The Ising ferromagnet in a field on the bilayer triangular lattice, from its Lee–Yang zeros

The infinite bilayer triangular lattice has sites A and B in each cell (r₁,r₂). The bonds are A–A(1,0), A–A(0,1), A–A(1,−1), A–B, B–B(1,0), B–B(0,1), B–B(1,−1) and their translates, where a bare letter means cell 0. Relative to all spins up, each bond of unlike spins has weight u = e^(−2βJ) = 4/5, and each down spin z = e^(−2βh) = 1/4. Bound p = lim (ln Z)/N per site.

Bounds are rounded outwards (lower ones down, upper ones up), and the table's gaps come from the printed numbers.

By Lee and Yang all zeros lie at z = e^(iθ), so p is the mean of g(x) = ½ ln(9/16 + (1/4)x) over x = 2 − 2cos θ in [0, 4], and g's derivatives alternate in sign. The cluster expansion p = Σ bₖzᵏ gives cₖ = ⟨cos kθ⟩ = −k bₖ, and then ⟨x⟩ = 2 − 2c₁, ⟨x²⟩ = 6 − 8c₁ + 2c₂, and so on.

A cell has two sites of coordination 7, seven bonds, four triangles and nine four-rings. Expanding the density of down spins on Weitz's tree of self-avoiding walks gives:
b₁ = u⁷, so c₁ ≈ −0.2097
b₂ = (7/2)u¹² − 4u¹⁴, so c₂ ≈ −0.1292
b₃ = 2u¹⁵ + 15u¹⁷ − 43u¹⁹ + (79/3)u²¹, so c₃ ≈ −0.09398
b₄ = 3u¹⁸ + (39/2)u²⁰ + 41u²² − (1423/4)u²⁴ + 506u²⁶ − 214u²⁸, so c₄ ≈ −0.06705
b₅ = 6u²¹ + 39u²³ + 96u²⁵ − 172u²⁷ − 2263u²⁹ + 6367u³¹ − 6027u³³ + (9771/5)u³⁵, so c₅ ≈ −0.04382
b₆ = 15u²⁴ + 90u²⁶ + (501/2)u²⁸ − 144u³⁰ − 3492u³² − 8622u³⁴ + (182858/3)u³⁶ − 102804u³⁸ + 72971u⁴⁰ − (57652/3)u⁴², so c₆ ≈ −0.02396

For k = 0, 1, …, the moments mₖ = ⟨xᵏ⟩ begin 1, 189018/78125, then about 7.41934, 24.9291, 87.6228, 316.279. The means of (4 − x)xᵏ begin 123482/78125, then about 2.25839, 4.74825, 12.0936, 34.2127. These means, and the rules and series below, use the unrounded cₖ.

A Gauss, Radau or Lobatto rule replaces the spectrum by a few weighted nodes with the same moments up to order K, fixing none, one or both ends of x's range as nodes. The others are the roots of a polynomial that is orthogonal under the weight which vanishes at those ends. The rule integrates a Hermite interpolant of g, whose remainder has one sign, so rules with a node at 0 give lower bounds and the others upper bounds.
K = 1: Lobatto gives 0.3951 g(0) + 0.6049 g(4) ≈ −0.114 + 0.135, so p ≥ 0.021.
   Gauss gives g(2.419), so p ≤ 0.078.
K = 2: Radau gives 0.2110 g(0) + 0.78897 g(3.0666) ≈ −0.0607 + 0.1122, so p ≥ 0.0515.
   Radau gives 0.6147 g(1.429) + 0.3853 g(4) ≈ −0.0257 + 0.0860, so p ≤ 0.0603.
K = 3: Lobatto gives 0.1266 g(0) + 0.56608 g(2.1025) + 0.3073 g(4) ≈ −0.03642 + 0.02390 + 0.06857, so p ≥ 0.0560.
   Gauss, from the roots of x² − 4.4572x + 3.3644, gives 0.4246 g(0.9628) + 0.5754 g(3.494) ≈ −0.0465 + 0.1041, so p ≤ 0.0576.
K = 4: Radau, from the roots of x² − 5.1332x + 5.4376, gives 0.08046 g(0) + 0.43211 g(1.4943) + 0.4874 g(3.639) ≈ −0.02315 − 0.01427 + 0.09426, so p ≥ 0.05684.
   Radau, from the roots of x² − 3.48965x + 1.98202, gives 0.31424 g(0.71410) + 0.447557 g(2.77555) + 0.23820 g(4) ≈ −0.04709 + 0.05108 + 0.05315, so p ≤ 0.05714.

Gaps are relative to the last row's midpoint, p ≈ 0.0570.
K | p ≥ | p ≤ | gap/p
5 | 0.056993 | 0.057052 | 0.10%
6 | 0.057023 | 0.057035 | 0.021%
7 | 0.0570290 | 0.0570315 | 0.0044%
These rules and 7 exact moments took 1 s. The cluster expansion begins with about 0.05243 + 0.004037 + 0.0004895 + 6.548×10⁻⁵ ≈ 0.05702. Over a range of z, K = 7 gives:
z | p ≥ | p ≤
1/10 | 0.021650 | 0.021651
1/4 | 0.057029 | 0.057032
1/2 | 0.12597 | 0.12643
3/4 | 0.2081 | 0.2158
9/10 | 0.254 | 0.282

The magnetization is M = ⟨(15/16)/(9/16 + (1/4)x)⟩. That function's derivatives have the opposite signs, so the K = 7 rules swap sides and give 0.875421 ≤ M ≤ 0.875460. Using only |cₖ| ≤ 1 beyond order 7 would leave a gap of 4.9×10⁻⁶ in p, 2.0 times the one in the row K = 7.